Grand potential of free fermions on a two-dimensional net with coordination 3, 5 and 6 at T = 1

The infinite net has sites A, B, C and D in each cell (r₁,r₂). The bonds are A–B, A–D, A–D(0,−1), B–B(0,1), B–C(−1,−1), B–C(−1,1), C–C(0,1), C–D(0,−1), C–D(0,1), D–D(0,1) and their translates, where a bare letter means cell 0. Spinless fermions hop with the one-particle matrix h, whose elements are −1 on every bond, with site energies 0 on A, B, C and 2 on D measured from the chemical potential. With Boltzmann's constant 1, bound W = 1/4 − T ln 2 − Ω, where Ω is the grand potential per site.

Bounds are rounded outwards (lower ones down, upper ones up), and the gaps between them come from the printed numbers.

Over h's eigenvalues ε, Ω = ⟨ε⟩/2 − T⟨ln 2cosh(ε/2T)⟩. So W is the mean of g(x) = ln cosh((1/2)√x) over the spectrum of x = h². As a sum of T ln(1 + x/ν²) over Matsubara frequencies ν, g has derivatives of alternating sign. The absolute entries of h map the site weights (2, 2, 3, 4) to (10, 12, 18, 26), at most 13/2 times as much, so x ≤ 169/4.

Summing the squares in a row of hᵏ gives the diagonal of h²ᵏ.
At A, h²: 3×1² = 3; h⁴: 3² + 14×1² = 23; h⁶: 2×8² + 7² + 4² + 14×2² + 14×1² = 263; h⁸: 23² + 4×18² + 2×17² + 2×16² + 2×12² + 2×9² + 4×8² + 2×7² + 6×5² + 7×4² + 6×3² + 11×2² + 12×1² = 4091.
At B, h²: 5×1² = 5; h⁴: 5² + 4² + 5×2² + 6×1² = 67; h⁶: 2×16² + 2×14² + 2×9² + 7² + 2×5² + 3×4² + 2×3² + 8×2² + 10×1² = 1273; h⁸: 78² + 67² + 62² + 2×51² + 2×41² + 2×39² + 2×21² + 2×16² + 4×12² + 2×9² + 2×8² + 4×7² + 2×6² + 4×5² + 4×4² + 4×3² + 8×2² + 14×1² = 28797.
At C, h²: 6×1² = 6; h⁴: 6² + 2×4² + 2×3² + 6×2² + 6×1² = 116; h⁶: 4×21² + 2×16² + 10² + 2×7² + 6×5² + 2×4² + 8×2² + 8×1² = 2696.
At D, h²: 2² + 6×1² = 10; h⁴: 10² + 4² + 2×3² + 7×2² + 8×1² = 170; h⁶: 32² + 2×24² + 2×21² + 10² + 2×9² + 4×8² + 4×5² + 3×4² + 2×3² + 7×2² + 8×1² = 3778.

For k = 0, 1, …, the moments mₖ = ⟨xᵏ⟩ begin 1, 6, 94, 4005/2, 49354, 1309986, 72544691/2, 1031979066. The means of (169/4 − x)xᵏ begin 145/4, 319/2, 1969, 282013/8, 1550441/2, 19074563.

A Gauss, Radau or Lobatto rule replaces the spectrum by a few weighted nodes with the same moments up to order K, fixing none, one or both ends of x's range as nodes. The others are the roots of a polynomial that is orthogonal under the weight which vanishes at those ends. The rule integrates a Hermite interpolant of g, whose remainder has one sign, so rules with a node at 0 give lower bounds and the others upper bounds.
K = 1: Lobatto gives (145/169) g(0) + (24/169) g(169/4), so W ≥ 0.363.
   Gauss gives g(6), so W ≤ 0.615.
K = 2: Radau gives (29/47) g(0) + (18/47) g(47/3), so W ≥ 0.499.
   Radau gives (725/757) g(22/5) + (32/757) g(169/4) ≈ 0.452 + 0.108, so W ≤ 0.560.
K = 3: Lobatto gives 0.5522 g(0) + 0.4320 g(358/29) + 0.01577 g(169/4) ≈ 0 + 0.472 + 0.040, so W ≥ 0.512.
   Gauss, from the roots of 116x² − 2877x + 6358, gives 0.8217 g(2.452) + 0.1783 g(22.35) ≈ 0.2297 + 0.2994, so W ≤ 0.530.
K = 4: Radau, from the roots of 12716x² − 431556x + 2517079, gives 0.4462 g(0) + 0.4560 g(7.482) + 0.097829 g(26.456) ≈ 0 + 0.33624 + 0.18435, so W ≥ 0.5205.
   Radau, from the roots of 163328x² − 3426901x + 6206838, gives 0.77347 g(2.0023) + 0.2200 g(18.98) + 0.006526 g(169/4) ≈ 0.17931 + 0.32954 + 0.01670, so W ≤ 0.5256.
K = 5: Lobatto, from the roots of x² − 31.0695x + 162.534, gives 0.4231 g(0) + 0.45747 g(6.6581) + 0.117324 g(24.4114) + 0.002131 g(169/4) ≈ 0 + 0.30652 + 0.20935 + 0.00545, so W ≥ 0.5213.
   Gauss, from the roots of 748698x³ − 30265084x² + 268632564x − 266145233, gives 0.636435 g(1.13077) + 0.291822 g(11.1840) + 0.07174 g(28.11) ≈ 0.08601 + 0.29581 + 0.14081, so W ≤ 0.5227.

Gaps are relative to the last row's midpoint, W ≈ 0.522, and some odd K are skipped.
K | W ≥ | W ≤ | gap/W
6 | 0.52190 | 0.52234 | 0.084%
7 | 0.52197 | 0.52210 | 0.025%
8 | 0.522048 | 0.522082 | 0.0065%
10 | 0.5220606 | 0.5220642 | 0.00069%
12 | 0.52206173 | 0.52206210 | 7.1×10⁻⁵%
These rules and 20 exact moments took 0.1 s. The high-temperature series begins 3/4 − 47/96 + 89/128 − 419509/322560 ≈ −0.3448, with growing terms from the second on. At K = 8, knowing only x ≤ 169/2 gives W ≤ 0.522090, and having no ceiling W ≤ 0.522099, which multiply the gap by 1.2 and 1.5.

The derivatives of ½√x tanh(√x/2T) and of √x alternate too. At K = 12, the first gives the energy −0.5540920 ≤ ⟨H − μN⟩ ≤ −0.5540873 per site, hence for the entropy s = (⟨H − μN⟩ − Ω)/T, 0.4111169 ≤ s ≤ 0.4111220. The second gives −0.732 ≤ Ω ≤ −0.696 at T = 0.